The anatomy of a DQG certificate for ClPS, (14e, 10o)

The model geometry is Cs, with these bond lengths in Å: P–S 1.91; P–Cl 2.09. Angle: Cl–P–S 110°. H is the Coulomb Hamiltonian of 14 electrons in the 10 natural orbitals of a ¹A′ CASSCF/def2-SVP solution, with 17 inner orbitals (14 a′, 3 a″) kept full. This finite model is defined by its integrals in double precision, and its lower bounds say nothing about the continuum.

Orbitals (Cs labels; main atomic weights):
1 (a′): mainly s; S 3s 80%, P 3s 13%
2 (a″): Cl 3pπ
3 (a′): mixed; P 3s 46%, Cl 3p 25%
4 (a′): σ(P–Cl); P 3p 39%, Cl 3p 37%
5 (a′): nonbonding; S 3p 57%, P 3p 20%
6 (a′): σ(P–S); S 3p 65%, P 3p 20%
7 (a″): π(P–S); S 3p 64%, P 3p 34%
8 (a″): π*(P–S); P 3p 58%, S 3p 36%
9 (a′): σ*(P–Cl); P 3p 50%, Cl 3p 22%
10 (a′): σ*(P–S); P 3p 42%, S 3p 33%

The determinant Φ with occupations |2222222000⟩ lies at −1197.4010 hartree. E is H's lowest singlet eigenvalue, in millihartree (mEh) from there, and −E will be called the correlation energy. Which spin and symmetry blocks of the D, Q and G conditions carry the lower bound, and which squares hold its slack?

Energy bounds are rounded outwards (lower ones down, upper ones up). The gaps and percentages that follow come from the printed numbers, except the channels' shares in Φ and Ψ, which are rounded to add up to 100%.

⟨H⟩ is linear in the one- and two-electron density matrices (the moments), so its minimum under conditions that every state obeys is a lower bound, here certified in interval arithmetic. The minimizing moments are called the optimum. With annihilators a, occupations n = a†a and their total N, ⟨B†B⟩ ≥ 0 for any linear combination B of monomials aa (D), a†a† (Q) or a†a (G). The moments are spin-invariant, and obey the sum rules ⟨X(N − 14)⟩ = ⟨XS_z⟩ = 0 for X = 1 or a†a. So the 14 electrons form 28 singlet and 63 triplet pairs, and the 6 holes 6 and 9. The singlet operators are P(p,q) = (a_p↑a_q↓ + a_q↑a_p↓)/√2, P(p,p) = a_p↑a_p↓ and C(p,q) = (a†_p↑a_q↑ + a†_p↓a_q↓)/√2, and the triplets are represented by R(p,q) = a_p↑a_q↑ and M(p,q) = a†_p↑a_q↓. Each condition thus splits into a singlet and a triplet channel, which are matrices with a row for each operator.

Full CI (2,528 ¹A′ functions) gives a state Ψ with the leading weights |2222222000⟩ 0.921, |2222220200⟩ 0.025, |2222211101⟩ 0.0066, |2222121101⟩ 0.0042, |2222121110⟩ 0.0039, |2222211110⟩ 0.0037 and occupations 1.997, 1.995, 1.991, 1.984, 1.974, 1.971, 1.924, 0.090, 0.042, 0.032. Ψ proves E ≤ −81.60 and is numerically exact, so a lower bound's gap to that is its own slack. DQG gives E ≥ −91.98 in 2.6 s, a gap of 10.38 mEh, or 13% of the correlation energy.

The multipliers found write H − L = Σ w B†B, with L the bound and w ≥ 0 in mEh, up to the sum rules and the spin average. So in Φ the squares add up to −L = 91.98 mEh. These are the largest, with the leading terms of each normalized B (all such details are uncertified).
block | terms of B that annihilate Φ | its other terms | w | ⟨B†B⟩ in Φ | product
G singlet A′ | 0.53 C(6,10) + 0.42 C(7,8) − 0.32 C(5,10) + … | 0.18 C(8,7) − 0.13 C(3,3) + 0.12 C(1,1) − 0.12 C(2,2) + 0.12 C(6,6) + … | 884 | 0.056 | 49.5
Q singlet A′ | 0.66 P†(1,1) + 0.39 P†(3,3) + 0.32 P†(1,6) + … | 0.09 P†(8,8) + 0.07 P†(10,10) + 0.04 P†(9,9) | 695 | 0.014 | 9.73
G singlet A′ | 0.61 C(4,9) + 0.39 C(3,9) − 0.35 C(2,8) + … | −0.27 C(2,2) + 0.13 C(6,6) + 0.08 C(7,7) + 0.08 C(1,1) + 0.07 C(9,4) + … | 570 | 0.012 | 6.84
D singlet A′ | 0.82 P(10,10) + 0.47 P(9,9) + 0.27 P(8,8) + … | 0.08 P(6,6) + 0.07 P(5,5) + 0.06 P(7,7) + 0.05 P(3,3) + 0.04 P(4,4) + … | 134 | 0.021 | 2.81
That is 75% of the sum.

In Ψ they add up to the gap, and the bound would be exact if every B annihilated Ψ. These are the largest there.
block | terms of B that annihilate Φ | its other terms | w | ⟨B†B⟩ in Ψ | product
G singlet A′ | 0.53 C(6,10) + 0.42 C(7,8) − 0.32 C(5,10) + … | 0.18 C(8,7) − 0.13 C(3,3) + 0.12 C(1,1) − 0.12 C(2,2) + 0.12 C(6,6) + … | 884 | 0.0011 | 0.972
Q singlet A′ | 0.66 P†(1,1) + 0.39 P†(3,3) + 0.32 P†(1,6) + … | 0.09 P†(8,8) + 0.07 P†(10,10) + 0.04 P†(9,9) | 695 | 0.00074 | 0.514
G singlet A′ | 0.46 C(6,9) − 0.44 C(9,10) − 0.37 C(4,10) + … | 0.16 C(5,5) − 0.15 C(6,6) + 0.04 C(4,4) − 0.04 C(2,2) + … | 266 | 0.0019 | 0.505
G singlet A′ | 0.52 C(9,10) − 0.30 C(1,9) − 0.25 C(3,9) + … | 0.20 C(6,6) − 0.13 C(4,4) − 0.08 C(5,5) + 0.07 C(1,1) − 0.04 C(3,3) + … | 195 | 0.0023 | 0.449
That is 24% of the sum.

Each channel's share of those two sums, over all its squares before rounding, and the bound without it:
channel | rows | in Φ | in Ψ | E ≥ without it | factor on the gap
D singlet | 55 | 4% | 3% | −93.14 | ×1.11
D triplet | 45 | < 1% | < 1% | −91.98 | ×1.00
Q singlet | 55 | 22% | 22% | −119.2 | ×3.62
Q triplet | 45 | 1% | 15% | −98.01 | ×1.58
G singlet | 100 | 66% | 44% | −407 | ×31.3
G triplet | 100 | 7% | 16% | −96.42 | ×1.43

Without the G singlet, the optimum violates G, for example on orbitals 6 [σ(P–S)], 7 [π(P–S)], 8 [π*(P–S)] and 10 [σ*(P–S)]. Take B₁ = a†₈↓a₇↓, B₂ = a†₇↑a₈↑ and B₃ = a†₆↑a₁₀↑.
rounded mean of | Ψ | optimum
B₁†B₁ = n₇↓(1−n₈↓) = n₇↓ − n₇↓n₈↓ | 0.954 | 0.849
B₂†B₂ = (1−n₇↑)n₈↑ = n₈↑ − n₇↑n₈↑ | 0.037 | 0.143
B₃†B₃ = (1−n₆↑)n₁₀↑ = n₁₀↑ − n₆↑n₁₀↑ | 0.009 | 0.115
B₁†B₂ = a†₇↓a₈↓a†₇↑a₈↑ = a†₇↑a†₇↓a₈↓a₈↑ | −0.155 | −0.343
B₁†B₃ = a†₇↓a₈↓a†₆↑a₁₀↑ = −a†₆↑a†₇↓a₁₀↑a₈↓ | −0.046 | −0.241
B₂†B₃ = a†₈↑a₇↑a†₆↑a₁₀↑ = −a†₆↑a†₈↑a₁₀↑a₇↑ | 0.013 | −0.002
For B = B₁ + 2B₂ + 2B₃, the last column gives ⟨B†B⟩ = 0.849 + 4×0.143 + 4×0.115 − 4×0.343 − 4×0.241 − 8×0.002 = −0.471, against 0.438 in Ψ.

Without the Q singlet, the optimum violates Q, for example on orbitals 7 [π(P–S)] and 8 [π*(P–S)]. Take B₁ = a†₈↑a†₈↓ and B₂ = a†₇↑a†₇↓.
rounded mean of | Ψ | optimum
B₁†B₁ = (1−n₈↑)(1−n₈↓) = 1 − n₈↑ − n₈↓ + n₈↑n₈↓ | 0.942 | 0.894
B₂†B₂ = (1−n₇↑)(1−n₇↓) = 1 − n₇↑ − n₇↓ + n₇↑n₇↓ | 0.027 | 0.015
B₁†B₂ = a₈↓a₈↑a†₇↑a†₇↓ = a†₇↑a†₇↓a₈↓a₈↑ | −0.155 | −0.192
In the last column the cross term's size exceeds the Cauchy–Schwarz limit √(0.894×0.015) = 0.116. For B = B₁ + 4B₂, ⟨B†B⟩ = 0.894 + 16×0.015 − 8×0.192 = −0.402, against 0.134 in Ψ.

Without the Q triplet, the optimum violates Q, for example on orbitals 7 [π(P–S)] and 8 [π*(P–S)]. For B = a†₇↑a†₈↑, B†B = (1−n₇↑)(1−n₈↑) = 1 − n₇↑ − n₈↑ + n₇↑n₈↑ has the mean 0.001 in Ψ, but −0.002 in that optimum.

Without the G triplet, the optimum violates G, for example on orbitals 1 [mainly s], 7 [π(P–S)], 8 [π*(P–S)] and 10 [σ*(P–S)]. Take B₁ = a†₈↑a₇↓, B₂ = a†₇↑a₈↓ and B₃ = a†₁↑a₁₀↓.
rounded mean of | Ψ | optimum
B₁†B₁ = n₇↓(1−n₈↑) = n₇↓ − n₇↓n₈↑ | 0.9440 | 0.9284
B₂†B₂ = (1−n₇↑)n₈↓ = n₈↓ − n₇↑n₈↓ | 0.0273 | 0.0322
B₃†B₃ = (1−n₁↑)n₁₀↓ = n₁₀↓ − n₁↑n₁₀↓ | 0.0008 | 0.0022
B₁†B₂ = a†₇↓a₈↑a†₇↑a₈↓ = −a†₇↑a†₇↓a₈↓a₈↑ | 0.1549 | 0.1720
B₁†B₃ = a†₇↓a₈↑a†₁↑a₁₀↓ = −a†₁↑a†₇↓a₁₀↓a₈↑ | −0.0151 | −0.0261
B₂†B₃ = a†₈↓a₇↑a†₁↑a₁₀↓ = −a†₁↑a†₈↓a₁₀↓a₇↑ | −0.0029 | −0.0024
For B = B₁ − 5B₂ + 4B₃, the last column gives ⟨B†B⟩ = 0.9284 + 25×0.0322 + 16×0.0022 − 10×0.1720 − 8×0.0261 + 40×0.0024 = −0.0642, against 0.0855 in Ψ.

Dropping a single symmetry block of G gives these lower bounds, and factors on the gap.
symmetry | rows | singlet | triplet
A′ | 58 | −407 (×31.3) | −96.31 (×1.42)
A″ | 42 | −94.49 (×1.24) | −92.15 (×1.02)